Two-electron density-matrix bounds for triplet BeS at 3.9 Å, (8e, 8o)

The bond is stretched from 1.94 to 3.9 Å. H is the Coulomb Hamiltonian of 8 electrons in the 8 natural orbitals of a ³B₁ CASSCF/cc-pVDZ solution, with 6 inner orbitals (4 a₁, 1 b₁, 1 b₂) kept full. This finite model is defined by its integrals in double precision, and its lower bounds say nothing about the continuum.

Orbitals (C2v labels; outer means beyond the valence shells):
1 (b₂): S 3pπ
2 (a₁): S 3sσ
3 (a₁): Be 2sσ
4 (a₁): S 3pσ
5 (b₁): S 3pπ
6 (a₁): Be 2pσ
7 (b₂), 8 (b₁): outer S dπ

The determinant Φ with occupations |22211000⟩ and unpaired spins up lies at −412.0637 hartree. E is H's lowest triplet eigenvalue, in millihartree (mEh) from there, and −E will be called the correlation energy. How closely does each positivity condition bound E, and what does it forbid?

Energy bounds are rounded outwards (lower ones down, upper ones up). The gaps and percentages that follow come from the printed numbers, and are rounded down where marked ≥.

⟨H⟩ is linear in the one- and two-electron density matrices (the moments), so its minimum under conditions that every state obeys is a lower bound, here certified in interval arithmetic. The minimizing moments are called the optimum. With annihilators a, occupations n = a†a and their total N, ⟨B†B⟩ ≥ 0 for any linear combination B of monomials aa (D), a†a† (Q) or a†a (G). For aaa (T1) or a†aa (T2), the three-electron terms cancel in ⟨B†B + BB†⟩ ≥ 0. With S_z = S = 1, the sum rules are ⟨X(N↑ − 5)⟩ = ⟨X(N↓ − 3)⟩ = ⟨XS₊⟩ = 0 for X = 1 or a†a. They fix 10 ↑↑, 15 ↑↓ and 3 ↓↓ electron pairs, and 3, 15 and 10 hole pairs. The 876 distinct moments fill blocks of these sizes.
operators | A₁ | A₂ | B₁ | B₂
D, Q, ΔS_z = 0 | 24 | 8 | 16 | 16
D, Q, ΔS_z = ±1 | 8 | 4 | 8 | 8
G, ΔS_z = 0 | 48 | 16 | 32 | 32
G, ΔS_z = ±1 | 24 | 8 | 16 | 16
T1, ΔS_z = ±1/2 | 64 | 48 | 56 | 56
T1, ΔS_z = ±3/2 | 12 | 16 | 14 | 14
T2, ΔS_z = ±1/2 | 224 | 144 | 184 | 184
T2, ΔS_z = ±3/2 | 64 | 48 | 56 | 56

H couples Φ by V = 78 mEh to a function with occupations |22011200⟩ that lies Δ = 329 above it, so those two alone reach about Δ/2 − √(V² + Δ²/4) = −18. Full CI (592 ³B₁ functions) gives a state Ψ with the leading weights |22211000⟩ 0.930, |22011200⟩ 0.049, |11221010⟩ 0.0044, |21202001⟩ 0.0041, |21220001⟩ 0.0036, |02211020⟩ 0.0019 and occupations 1.990, 1.985, 1.895, 1.005, 0.999, 0.105, 0.011, 0.011. Another triplet lies only about 8.6 mEh higher, so an optimum may resemble a mixture of states more than Ψ. Ψ proves E ≤ −45.1974 and is numerically exact, so a lower bound's gap to that is its own slack. Among cheaper upper bounds, CISD (91 functions) gives −43.40, CISDT (288 functions) gives −43.52 and CISDTQ (502 functions) gives −45.1858, with excitations counted by orbital occupations.

In the ladder, Pauli caps each spin orbital at one electron. An eigenvalue is the least value of a condition's mean square over B with coefficients of norm 1, and the last column has those below −10⁻⁵ of the next two conditions, at each optimum.
conditions | E ≥ | gap | gap over −E | seconds | eigenvalues
D | −3117 | 3071.8026 | 6796% | 0.5 | Q −3.0, G −13
D+Pauli | −1798 | 1752.8026 | 3878% | 0.5 | Q −1.0, G −4.6
DQ | −317 | 271.8026 | 601% | 0.5 | G −0.73, T1 −0.34
DG | −59.65 | 14.4526 | 32% | 0.7 | Q −0.025, T1 −0.027
DQG | −56.48 | 11.2826 | 25% | 0.8 | T1 −0.018, T2 −0.017
DQG+T1 | −50.01 | 4.8126 | 11% | 1.4 | T2 −0.0053
DQG+T2 | −45.2667 | 0.0693 | 0.15% | 9.8 | T1 −0.00007
DQG+T1+T2 | −45.2648 | 0.0674 | 0.15% | 11 | –

D alone lets orbital 3 [Be 2sσ] hold 3.95 electrons, and Pauli closes 43% of the D gap.

The D+Pauli optimum violates Q, for example on orbital 3 [Be 2sσ]. For B = a†₃↑a†₃↓, B†B = (1−n₃↑)(1−n₃↓) = 1 − n₃↑ − n₃↓ + n₃↑n₃↓ has the mean 0.051 in Ψ, but −0.977 in that optimum. In all, Q closes 84% of the D+Pauli gap. Imposing this inequality alone gives E ≥ −1657, or 9.5% of the gain from Q.

The DQ optimum violates G, for example on orbitals 3 [Be 2sσ] and 4 [S 3pσ]. For B = a†₄↑a₃↓, B†B = n₃↓(1−n₄↑) = n₃↓ − n₃↓n₄↑ has the mean 0.004 in Ψ, but −0.317 in that optimum. In all, G closes 96% of the DQ gap. Imposing this inequality alone gains next to nothing. All of G on these 2 orbitals gains next to nothing.

The DG optimum violates Q, for example on orbital 1 [S 3pπ]. For B = a†₁↑a†₁↓, B†B = (1−n₁↑)(1−n₁↓) = 1 − n₁↑ − n₁↓ + n₁↑n₁↓ has the mean 0.002 in Ψ, but −0.004 in that optimum. In all, Q closes 22% of the DG gap. Imposing this inequality alone gains next to nothing.

The DQG optimum violates T1, for example on orbitals 1 [S 3pπ], 3 [Be 2sσ] and 6 [Be 2pσ]. For B = a₆↑a₃↓a₁↓ (braces are anticommutators), {B†, B} = n₁↓n₃↓n₆↑ + (1−n₁↓)(1−n₃↓)(1−n₆↑) = 1 − n₁↓ − n₃↓ − n₆↑ + n₁↓n₃↓ + n₁↓n₆↑ + n₃↓n₆↑ has the rounded mean 0.000 in Ψ, but −0.016 in that optimum. In all, T1 closes 57% of the DQG gap. Imposing this inequality alone gains next to nothing. All of T1 on these 3 orbitals gains next to nothing.

The DQG optimum violates T2, for example on orbitals 3 [Be 2sσ], 5 [S 3pπ] and 6 [Be 2pσ]. For B = a†₅↓a₆↑a₃↓, {B†, B} = n₃↓(1−n₅↓)n₆↑ + (1−n₃↓)n₅↓(1−n₆↑) = n₅↓ − n₃↓n₅↓ + n₃↓n₆↑ − n₅↓n₆↑ has the mean 0.001 in Ψ, but −0.016 in that optimum. In all, T2 closes 99.4% of the DQG gap. Imposing this inequality alone gains next to nothing. All of T2 on these 3 orbitals gains next to nothing.

The DQG+T1 optimum violates T2, for example on orbitals 2 [S 3sσ], 3 [Be 2sσ], 4 [S 3pσ] and 6 [Be 2pσ]. Take B₁ = a†₆↑a₃↓a₂↓ and B₂ = a†₄↑a₄↓a₂↓.
rounded mean of | Ψ | DQG+T1
{B₁†, B₁} = n₂↓n₃↓(1−n₆↑) + (1−n₂↓)(1−n₃↓)n₆↑ = n₆↑ + n₂↓n₃↓ − n₂↓n₆↑ − n₃↓n₆↑ | 0.9344 | 0.9269
{B₂†, B₂} = n₂↓(1−n₄↑)n₄↓ + (1−n₂↓)n₄↑(1−n₄↓) | 0.0019 | 0.0024
{B₁†, B₂} = −[n₂↓ + (1−n₂↓)]a†₃↓a†₄↑a₆↑a₄↓ = −a†₃↓a†₄↑a₆↑a₄↓ | −0.0263 | −0.0631
In the last column the cross term's size exceeds the Cauchy–Schwarz limit √(0.9269×0.0024) = 0.0472. For B = B₁ + 11B₂, ⟨B†B + BB†⟩ = 0.9269 + 121×0.0024 − 22×0.0631 = −0.1709, against 0.5857 in Ψ. In all, T2 closes 99% of the DQG+T1 gap. Imposing this 2×2 block alone gives E ≥ −49.98, or 0.6% of the gain from T2. All of T2 on these 4 orbitals gives E ≥ −49.95, or 1.3% of that gain.

The optima's moments, here and above, are uncertified. In this selection, n with no arrow counts both spins, and S is an orbital's spin.
rounded mean of | Ψ | DQG+T1+T2 | DQG+T1 | DQG | DQ
n₁ | 1.990 | 1.988 | 1.745 | 1.658 | 1.475
n₂ | 1.985 | 1.985 | 1.981 | 1.979 | 1.885
n₃ | 1.895 | 1.895 | 1.872 | 1.872 | 1.007
n₄ | 1.005 | 1.006 | 1.127 | 1.185 | 1.032
n₅ | 0.999 | 1.000 | 1.122 | 1.147 | 1.383
n₆ | 0.105 | 0.105 | 0.128 | 0.126 | 0.992
n₇ | 0.011 | 0.011 | 0.013 | 0.018 | 0.114
n₈ | 0.011 | 0.011 | 0.012 | 0.016 | 0.114
a†₆↑a†₆↓a₃↓a₃↑ | −0.218 | −0.218 | −0.212 | −0.212 | 0.003
a†₇↑a†₇↓a₁↓a₁↑ | −0.045 | −0.045 | −0.043 | −0.041 | −0.088
a†₈↑a†₈↓a₂↓a₂↑ | −0.024 | −0.024 | −0.029 | −0.032 | −0.065
S₄·S₅ | 0.246 | 0.245 | 0.184 | 0.162 | 0.066

So −45.2648 ≤ E ≤ −45.1974. CISD provably holds at least 43.40/56.48 ≥ 76.8% of the correlation energy by DQG, and 43.40/45.2648 ≥ 95.8% by DQG+T1+T2.